A particle in a decomino with one partition

· A B · ·
· C D E ·
F G H I J

A to J are unit squares. A wall of zero thickness stands between A and C. Bound the lowest eigenvalue λ of the continuum −∇² in the lettered region, with ψ = 0 on its walls. How much does λ rise when one square is removed?

Bounds, including those on each rise, are rounded outwards (lower ones down, upper ones up). Gaps and rises come from the printed bounds.

Enlarging the region lowers λ, so the enclosing 5×3 box gives λ ≥ π²(1/25 + 1/9) ≥ 1.491. Rounding it into a disc of the same area 10 also lowers it (Faber–Krahn), so λ ≥ 2.4048²π/10 ≥ 1.816. Along a wall-to-wall chord of length ℓ, the kinetic energy is at least π²/ℓ² per unit probability. Summed over the axis-parallel chords through a point, 1/ℓ² is 1/25 + 1/9 = 34/225 in H; 1/9 + 1/9 = 2/9 in D; 1/25 + 1/4 = 29/100 in G and I; 1/9 + 1/4 = 13/36 in B, C and E; 1/25 + 1 = 26/25 in F and J; 1/4 + 1 = 5/4 in A. So λ ≥ 34π²/225 ≥ 1.491.

The inscribed 3×2 rectangle CDEGHI gives λ ≤ 13π²/36 ≤ 3.565. A better trial state mixes the normalized ground states of three rectangles, each extended by zero: u₁ on CDEGHI (3×2, level 3.565), u₂ on FGHIJ (5×1, level 10.27) and u₃ on BDH (1×3, level 10.97). Where they overlap, (∫uᵢuⱼ, ∫∇uᵢ·∇uⱼ) is (0.543, 1.56) for u₁u₂; (0.580, 1.28) for u₁u₃; (0.202, 0.302) for u₂u₃. These are rounded to the safe side, and ψ = 20u₁ + u₂ + 2u₃ has ∫ψ² ≥ 473.928 and ∫|∇ψ|² ≤ 1646.158, so λ ≤ 3.474.

Hersch's method gives each shared edge its own number p, and adds p∫ψ² over that edge to the energy on one side and −p∫ψ² on the other, which changes nothing in total. Each square then separates into intervals with these Robin coefficients at their ends (∞ at walls), and λ is at least the lowest square's level. The table gives each interval's two coefficients and its ground state, with rounded constants and coordinates measured within the square, and adds up the exact levels, each rounded down.

square | x ends: ground state | y ends: ground state | level ≥
A | (∞, −2.66): sinh(2.63x) | (∞, ∞): sin(πy) | −6.931 + 9.869 = 2.938
B | (2.66, ∞): sin(2.41(1−x)) | (−1.81, ∞): sinh(1.69(1−y)) | 5.789 − 2.860 = 2.929
C | (∞, −0.88): sin(0.593x) | (0.05, ∞): sin(1.60(1−y)) | 0.351 + 2.566 = 2.917
D | (0.88, 0.88): cos(1.24x − 0.62) | (0.21, 1.81): sin(1.17(1−y) + 0.57) | 1.529 + 1.375 = 2.904
E | (−0.88, ∞): sin(0.593(1−x)) | (0.05, ∞): sin(1.60(1−y)) | 0.351 + 2.566 = 2.917
F | (∞, −2.66): sinh(2.63x) | (∞, ∞): sin(πy) | −6.931 + 9.869 = 2.938
G | (2.66, −0.47): sin(0.731x + 0.27) | (∞, −0.05): sin(1.54y) | 0.534 + 2.366 = 2.900
H | (0.47, 0.47): cos(0.933x − 0.47) | (∞, −0.21): sin(1.42y) | 0.870 + 2.028 = 2.898
I | (−0.47, 2.66): sin(0.731(1−x) + 0.27) | (∞, −0.05): sin(1.54y) | 0.534 + 2.366 = 2.900
J | (−2.66, ∞): sinh(2.63(1−x)) | (∞, ∞): sin(πy) | −6.931 + 9.869 = 2.938

Hence λ ≥ 2.898, set by H. Subdividing tightens this. Each row below uses the optimal p on its grid for the lower bound, and Rayleigh–Ritz with piecewise biquadratic functions for the upper one. Graded parts grow as 1:3:5:… from both ends.

parts per side | numbers p | functions | lower | upper | gap/upper | time
1 | 11 | 23 | 2.907 | 3.217 | 9.6% | 8 ms
2 equal | 62 | 125 | 2.996 | 3.174 | 5.6% | 20 ms
4 equal | 284 | 569 | 3.064 | 3.156 | 2.9% | 40 ms
8 equal | 1208 | 2417 | 3.103 | 3.148 | 1.4% | 0.1 s
8 graded | 1208 | 2417 | 3.122 | 3.142 | 0.64% | 0.1 s
16 graded | 4976 | 9953 | 3.1345 | 3.1406 | 0.19% | 0.6 s

The certificate's 2.898 closes 82% of the gap between Faber–Krahn's 1.816 and the upper bound 3.1406.

Removing a square can only raise λ. The same method encloses the new level, here for six of the squares, favouring the well-occupied ones, beside the (uncertified) probability that each held before. Rises are measured from [3.1345, 3.1406].

removed | probability | lower | upper | rise
C | 9.7% | 4.292 | 4.304 | 36% to 38%
D, which cuts off AB | 35% | 7.845 | 7.878 | 149% to 152%
E | 9.6% | 4.266 | 4.281 | 35% to 37%
F | 0.2% | 3.179 | 3.189 | 1.2% to 1.8%
H | 25% | 6.861 | 6.929 | 118% to 122%
I, which cuts off J | 9.4% | 4.113 | 4.133 | 30% to 32%